A lower bound from overlapping impurity models for a sawtooth ring of 8 triangles in the attractive Hubbard model

The 16 sites have one orbital each, and the 24 bonds are 1–2–…–8, 1–8, 1–9, 1–10, 2–9, 2–11, 3–11, 3–12, 4–12, 4–13, 5–13, 5–14, 6–14, 6–15, 7–15, 7–16, 8–10 and 8–16. The Hamiltonian is H = −t Σ hᵢⱼ + U Σ nᵢ↑nᵢ↓, where hᵢⱼ = Σσ (c†ᵢσ cⱼσ + h.c.) hops along a bond. Here t = −1 and U = −2, so energies are in units of |t|.

We bound E₀, the lowest energy of this finite lattice model with 16 electrons, by writing H as small impurity models plus free electrons.

Bounds are rounded outwards (lower ones down, upper ones up, after a tiny safety margin that can shift even round values). Gaps and their percentages come from the printed numbers.

The one-electron levels are −2, −1.749 (twice), −1.414 (twice), −1.271 (twice), −1.236, 0, 0.335 (twice), 1.414 (twice), 2.686 (twice) and 3.236, so 16 free electrons close a shell below a gap of 1.236. The best determinant found gives −32.533 and a matrix-product state of bond dimension 320 gives E₀ ≤ −33.379. The difference, 0.846, serves as the correlation energy.

Let P be the spin-summed density matrix of free electrons at a temperature τ. For τ = 0.7, the best of seven tried for single sites, the chemical potential is −0.27 and the occupations, each rounded from its full value, are 1.84, 1.79 (×2), 1.67 (×2), 1.62 (×2), 1.60, 0.81, 0.59 (×2), 0.17 (×2), 0.03 (×2) and 0.01. In P, site i is tied to just one other orbital, its bath fᵢ ∝ Σ Pᵢⱼcⱼ over j ≠ i. Since −2n↑n↓ = −(n − 1)² − (n − 1), we take from H, for each site, the two-orbital piece −(nᵢ − 1)² − vΣσ(c†ᵢσfᵢσ + h.c.) + a(nᵢ − 1) + b(Σσ f†ᵢσfᵢσ − 1), with fᵢ normalized. What remains has no interaction, and the lowest energies of all the parts add up to a lower bound, although the fᵢ overlap. A piece's lowest energy is taken over all electron numbers. Below, fᵢ is row i of 100P, rounded and without its smallest entries, for the first of the equivalent sites; v, a and b are tuned; and the slack is the piece's mean in the symmetry-averaged trial state less its bound.

sites | fᵢ ∝ | v | a | b | energy ≥ | slack
1, 2, 3, 4, 5, 6, 7, 8 | −43c₉ − 43c₁₀ − 36c₂ − 36c₈ + 7c₁₁ + 7c₁₆ + 6c₃ + 6c₇ − 2c₅ | 0.78 | 0.05 | 0.26 | −2.1631 | 0.058
9, 10, 11, 12, 13, 14, 15, 16 | −43c₁ − 43c₂ + 10c₁₀ + 10c₁₁ + 7c₃ + 7c₈ + 2c₁₂ + 2c₁₆ | 0.51 | 0.37 | 0.28 | −1.6501 | 0.049

The 16 pieces add up to at least −30.5056. H's one-body matrix less theirs has eigenvalues e = −0.7589 (twice), −0.7294, −0.7059 (twice), −0.7026, −0.7002 (twice), −0.6935 (twice), −0.6458, −0.5570 (twice), 0.2640 (twice) and 0.7005, and the remainder is Σ e(n − 1) over those orbitals. With 16 electrons Σ e(n − 1) is at least −3.844, so E₀ ≥ −3.844 − 30.5056 = −34.3496. The 16 pieces' slacks add up to 0.856, which is 88% of the 0.9706 between this and the upper bound. The pieces take so much hopping that the gap at the Fermi level shrinks from 1.236 to 0.0067 in the remainder.

With P unrounded, τ sets how far the baths reach. A piece can also be a bond with its baths (orthogonalized to it and each other), any one-body terms and tuned shares of U. Each bound is found and verified in about 0.09 s for sites and 0.2 s for bonds, and gaps are shares of the correlation energy.

τ | neighbours' share of Σ Pᵢⱼ², i ≠ j | E₀ ≥ from 16 sites | gap | E₀ ≥ from 24 bonds | gap
0.1 | 81% | −34.383 | 119% | −33.781 | 48%
0.2 | 83% | −34.385 | 119% | −33.775 | 47%
0.3 | 86% | −34.362 | 116% | −33.779 | 47%
0.5 | 92% | −34.301 | 109% | −33.829 | 53%
0.7 | 95% | −34.296 | 108% | −33.849 | 56%
1 | 98% | −34.357 | 116% | −33.876 | 59%
2 | 99.8% | −34.518 | 135% | −33.944 | 67%

At τ = 0.2, the 40 connected triples with their baths (up to six orbitals, 16 s) give E₀ ≥ −33.499, a gap of 14%. Without baths, the bounds and gaps are −40.211 (808%) for sites, −38.795 (640%) for bonds, −35.632 (266%) for triples and −34.713 (158%) for connected sets of four. At best, −33.499 ≤ E₀ ≤ −33.379. At other U, the best of those temperatures give:

U | best determinant | E₀ ≤ | τ | E₀ ≥ from sites | gap | τ | E₀ ≥ from bonds | gap
−0.5 | −26.261 | −26.316 | 0.1 | −26.390 | 135% | 0.1 | −26.347 | 56%
−1 | −28.326 | −28.545 | 0.1 | −28.828 | 129% | 0.2 | −28.659 | 52%
−4 | −41.948 | −44.504 | 2 | −46.433 | 75% | 2 | −45.383 | 34%
−8 | −68.547 | −71.207 | 2 | −73.730 | 95% | 2 | −72.264 | 40%